Certified correlations of a spin-(½, ½, 1) Heisenberg strip with three sites, one square and three pentagons per cell

Each cell n ∈ ℤ has spins aₙ, bₙ and cₙ of lengths ½, ½ and 1 (ħ = 1), and

H = Σₙ [1.5 (aₙ·cₙ + cₙ·bₙ₊₁ + aₙ·aₙ₊₁ + bₙ·bₙ₊₁) + bₙ·aₙ₊₁].

Bound the mean of O = aₙ·bₙ, averaged over n, in every ground state, and then other correlations.

Bounds are rounded outwards (lower ones down, upper ones up). Widths come from the printed bounds.

The spectrum of O runs from −0.75 to 0.25. A matrix-product state of bond dimension χ = 48 has energy at most U = −3.3051 per cell. A ground state of H is a trial state for H + tΣₙO, so if that operator's energy is at least L(t), then t⟨O⟩ ≥ L(t) − U.

For t = 2, that operator is the sum of the translates of

K = 1.5 a₁·c₁ + 1.5 c₁·b₂ + 1.5 a₁·a₂ + 1.5 b₁·b₂ + b₁·a₂ + a₁·b₁ + a₂·b₂.

The sectors of K begin at −3.766 for total spin 0, −3.915 for 1, −1.142 for 2 and 3 for 3. The lowest is a root of 8λ⁴ + 44λ³ + 51λ² + 3λ − 9. So ⟨O⟩ ≥ (−3.915 + 3.3051)/2 ≥ −0.305.

For t = −2, take

K = a₁·c₁ + 0.5 a₂·c₂ + 1.5 c₁·b₂ + 1.25 a₁·a₂ + 0.25 a₂·a₃ + 1.5 b₁·b₂ + 0.25 b₁·a₂ + 0.75 b₂·a₃ − 1.25 a₁·b₁ − 0.75 a₂·b₂.

The lowest sectors of K begin at −3.492 for total spin ½, −3.6121 for 3/2 and −3.193 for 5/2. So ⟨O⟩ ≤ (−3.613 + 3.3051)/(−2) ≤ 0.154.

Averaged over translations, any state's density matrix on the consecutive sites a₁, b₁, c₁, a₂, b₂, c₂, a₃, b₃, c₃ (written a₁…c₃) has equal marginals on its first and last six spins. Minimizing the energy over all such matrices, at round values of t picked with hindsight from the optimization below, gives:

t | L(t) | ⟨O⟩
−2 | −3.400 | ≤ 0.048
−1 | −3.348 | ≤ 0.043
−0.5 | −3.343 | ≤ 0.076
0.5 | −3.388 | ≥ −0.166
1 | −3.451 | ≥ −0.146
2 | −3.669 | ≥ −0.182

With t optimized for each side, and shown rounded, the interval closes as follows. Each row rests on separate certificates, which are not printed. Widths are fractions of the operator's spectral range.

best cluster tried of each length, by L(0) | L(0) | best t (lower, upper) | ⟨O⟩ | width | time
a₁…b₂ | −3.88601 | 2.12, −13.3 | −0.305 to 0.225 | 53% | 0.1 s
a₁…c₂ | −3.554 | 2.12, −3.5 | −0.305 to 0.140 | 45% | 0.2 s
a₁…a₃ | −3.420 | 1.41, −1.8 | −0.227 to 0.067 | 29% | 0.2 s
b₁…c₃ | −3.368 | 1.07, −1.27 | −0.186 to 0.041 | 23% | 0.4 s
a₁…c₃ | −3.355 | 0.9368, −1.27 | −0.145 to 0.041 | 19% | 1 s

Without any U, a₁…c₃ allows −0.75 to 0.25; with U = −2.044 (χ = 1), −0.574 to 0.249; with U = −2.519 (χ = 2), −0.478 to 0.225; with U = −3.161 (χ = 4), −0.251 to 0.112; with U = −3.289 (χ = 8), −0.161 to 0.052.

The same method bounds other means. The last two columns, from the density matrix that gives L(0) and from the trial state, are uncertified.

operator | spectral range | proved on a₁…c₃ | width | at L(0) | trial state
aₙ·cₙ | 1.5 | −0.981 to −0.764 | 14% | −0.919 | −0.909
aₙ·aₙ₊₁ | 1 | −0.282 to −0.071 | 21% | −0.143 | −0.176
bₙ·aₙ₊₁ | 1 | −0.267 to 0.023 | 29% | −0.167 | −0.049
aₙ·bₙ | 1 | −0.145 to 0.041 | 19% | −0.042 | −0.073
bₙ·cₙ | 1.5 | 0.049 to 0.320 | 18% | 0.162 | 0.220
cₙ·cₙ₊₁ | 3 | −0.862 to −0.341 | 17% | −0.508 | −0.569
aₙ·bₙ₊₁ | 1 | 0.166 to 0.25 | 8.4% | 0.238 | 0.225
bₙ·cₙ₊₁ | 1.5 | −0.155 to 0.358 | 34% | 0.265 | 0.027
aₙ·cₙ₊₁ | 1.5 | 0.158 to 0.404 | 16% | 0.265 | 0.261

These averages over n have consequences. The spins aₙ and cₙ are entangled for at least some n, as −0.764 < −0.5, the limit for separable states. The signs of ⟨bₙ·aₙ₊₁⟩, ⟨aₙ·bₙ⟩ and ⟨bₙ·cₙ₊₁⟩ stay open.